Adsorption–desorption dynamics of a lattice gas with excluded distances

Each site of an infinite chain is empty (0) or holds a particle (1). There may be no pair of particles at distance 3. A configuration's weight has a factor 2 for each pair of particles at distance 1. A particle leaves at rate 1, and an empty site fills at the rate new weight/old weight. Bound the generator's gap Δ in equilibrium.

All bounds are rounded outwards (lower ones down, upper ones up). The percentage width comes from the printed bounds, as does the percentage after “at least”, which is rounded down.

Minus the generator is H = Σhᵢ, where hᵢ flips site i (the dot), and is a projector times the sum g of its two rates:
context | 0 → 1 | 1 → 0 | g
000·000 000·010 010·000 010·010 | 1 | 1 | 2
000·100 000·110 001·000 011·000 | 2 | 1 | 3
001·100 | 4 | 1 | 5
Elsewhere its value is forced.
The moves connect all fillings of 4 or more sites, so only constants are invariant.

Path coupling gives Δ ≥ κ if a one-site difference between two copies always heals faster, by κ, than it spreads. It spreads to a neighbour at the difference of that neighbour's two flip rates. The worst contexts, one for each net rate:
context | healing rate | spreading rates at offsets −3,−2,−1,1,2,3 | net
000000·000001 | 2 | 1, 0, 1, 1, 0, 0 | −1
000000·000000 | 2 | 1, 0, 1, 1, 0, 1 | −2
000000·010000 | 2 | 1, 0, 0, 2, 0, 2 | −3
000010·000100 | 2 | 2, 0, 2, 0, 0, 2 | −4
001010·010100 | 2 | 4, 0, 0, 0, 0, 4 | −6
So it fails.

On 2 free sites (in parentheses) between fixed ones, the nonzero blocks of H are
000(00,01,10,11)000: [[2,−1,−1,0], [−1,3,0,−2], [−1,0,3,−2], [0,−1,−1,2]], eigenvalues 0, 2, 3, 5
000(00,10)001 (and 11 more with this spectrum): [[1,−1], [−1,1]], eigenvalues 0, 2
000(00,01,10,11)100 (and 1 more with this spectrum): [[3,−2,−1,0], [−1,3,0,−2], [−1,0,5,−4], [0,−1,−1,2]], characteristic polynomial x(x − 4)(x² − 9x + 16), eigenvalues 0, (9 − √17)/2, 4, (9 + √17)/2
000(00,01)110 (and 5 more with this spectrum): [[2,−2], [−1,1]], eigenvalues 0, 3

On 3 free sites, the slowest blocks of H are
000(000,001,010,011,100,101,110,111)000: [[3,−1,−1,0,−1,0,0,0], [−1,4,0,−2,0,−1,0,0], [−1,0,5,−2,0,0,−2,0], [0,−1,−1,4,0,0,0,−2], [−1,0,0,0,4,−1,−2,0], [0,−1,0,0,−1,6,0,−4], [0,0,−1,0,−1,0,4,−2], [0,0,0,−1,0,−1,−1,3]], characteristic polynomial x(x² − 8x + 14)(x⁵ − 25x⁴ + 238x³ − 1074x² + 2286x − 1820), eigenvalues 0, 2.07, 4 − √2, 3.62, 4.50, …
000(000,010,100,110)001 (and 1 more with this spectrum): [[2,−1,−1,0], [−1,3,0,−2], [−1,0,3,−2], [0,−1,−1,2]], eigenvalues 0, 2, 3, 5
000(000,001,100,101)010 (and 2 more with this spectrum): [[2,−1,−1,0], [−1,2,0,−1], [−1,0,2,−1], [0,−1,−1,2]], eigenvalues 0, 2 (×2), 4
000(000,100)011 (and 14 more with this spectrum): [[1,−1], [−1,1]], eigenvalues 0, 2

The transfer matrix on 000, 001, 010, 011, 100, 101, 110, 111 is [[1,1,0,0,0,0,0,0], [0,0,1,2,0,0,0,0], [0,0,0,0,1,1,0,0], [0,0,0,0,0,0,1,2], [1,0,0,0,0,0,0,0], [0,0,1,0,0,0,0,0], [0,0,0,0,1,0,0,0], [0,0,0,0,0,0,1,0]]. From x⁸ − x⁷ − x⁶ + x⁵ − x⁴ − 2x³ − 4x² + 2x + 4 = 0 its top eigenvalue is 1.744, with left vector (1, 0.5733, 0.4895, 0.6573, 0.7443, 0.2806, 0.8089, 0.7536) and right (1, 0.7443, 0.4895, 0.4044, 0.5733, 0.2806, 0.3287, 0.1884). Unrounded, these give P(0000) = 0.2015, P(0001) = 0.1500, P(0010) = 0.0565, P(0011) = 0.0934, P(0100) = 0.0565, P(0101) = 0.0277, P(0110) = 0.0435, P(0111) = 0.0499, P(1000) = 0.1500, P(1010) = 0.0277, P(1100) = 0.0934, P(1110) = 0.0499.

Upper bounds. A test function Σₓe^(ikx)uₓ gives Δ ≤ f/S, its Dirichlet form over its variance, per site. Below, [w] is 1 where the string w occurs and 0 elsewhere. For u = [0] at k = π/3, f sums probability × rate × |change|² over one direction of each move that contributes: (1→0) 0.321 × 1 × 1. S is the Fourier sum of the covariances at all distances, and both come from unrounded values. The best few distinct bounds from each length of string, with k the best multiple of π/2 or π/3 for each u:
u | mean | covariance at distance 0, 1, … | k | S | f | Δ ≤
[0] | 0.679 | 0.218, 0.0403, −0.0254 | π/3 | 0.785 | 0.321 | 0.409
[00] | 0.501 | 0.250, 0.100, −0.0499 | π/3 | 0.9843 | 0.4395 | 0.447
[01] | 0.178 | 0.146, −0.0316, −0.00388 | π/3 | 0.269 | 0.228 | 0.848
[000] | 0.351 | 0.228, 0.0780, −0.00801 | π/3 | 0.6440 | 0.4593 | 0.714
[001] | 0.150 | 0.127, −0.0225, −0.0225 | π/3 | 0.272 | 0.196 | 0.721
[0001] | 0.150 | 0.127, −0.0225, −0.0225, −0.0225 | π/3 | 0.272 | 0.196 | 0.721
Optimizing u on 4, 5, 6, 7, 9 sites (4, 6, 9, 18, 50 parameters, 0.07 s) gives Δ ≤ 0.382, 0.379, 0.377, 0.343, 0.342 at k = π/3.

Lower bounds. Let εₘ be the least nonzero level of m consecutive terms with the worst fixed boundary. Terms more than 3 apart commute, so their products are ≥ 0, and ‖h‖ ≤ 5. Squaring the block and adding its translates, as Knabe did, then gives Δ ≥ (mεₘ − 3² × 5)/(m − 3), which no length below makes positive. More flexibly, a semidefinite program makes Σᵢⱼhᵢhⱼ/(m − |i − j|) − γΣhᵢ/m + Y⊗1 − 1⊗Y ≥ 0 on the block, where Y acts on the excited states of m − 1 terms, within each class of strings that they connect. Over all translates Y cancels and only distant products are missing, so H² ≥ γH and Δ ≥ γ.
m | largest matrix | εₘ ≥ | that boundary | unknowns in Y | γ | seconds
4 | 12 | 0.9705 | 000…000 | 109 | fails (≈ −0.81) | 0.06
5 | 18 | 0.7639 | 001…100 | 341 | fails (≈ −0.72) | 0.1
6 | 27 | 0.7208 | 000…000 | 974 | fails (≈ −0.70) | 0.5
7 | 45 | 0.6640 | 000…010 | 2660 | 0.182 | 4
8 | 75 | 0.6105 | 000…000 | 7198 | 0.217 | 41
9 | 125 | 0.5999 | 000…000 | – | not run | 0.1

What mattered at m = 7. Each version of that inequality is limited by a worst block state (uncertified), whose products at distance 0, 1, … add up to about the best γ, in units of its energy. With Y = 0 it has 13, 11, 9, 34, 9, 11, 13% of its energy on successive terms (averaged over degenerate states), whereas Y forces equal shares.
version | % of its energy in the leading contexts | products by distance | γ
Y = 0 | 000·100: 18, 001·000: 18, 000·000: 11, 010·010: 10, the rest: 43 | 2.786, −0.344, 0.0001, −3.011, 0.011, 0.0001, ≈0 | none
no products beyond distance 3 | 000·110: 19, 011·000: 19, 000·000: 12, 000·100: 10, the rest: 40 | 2.719, −0.181, 0.013, −3.229 | none
full | 000·000: 18, 000·110: 15, 011·000: 15, 000·100: 10, the rest: 42 | 2.644, −0.244, 0.012, −2.353, 0.011, 0.003, 0.109 | 0.182

So 0.217 ≤ Δ ≤ 0.342, a width of 37% of the upper bound. The level ε₉ exceeds Δ by at least 75%.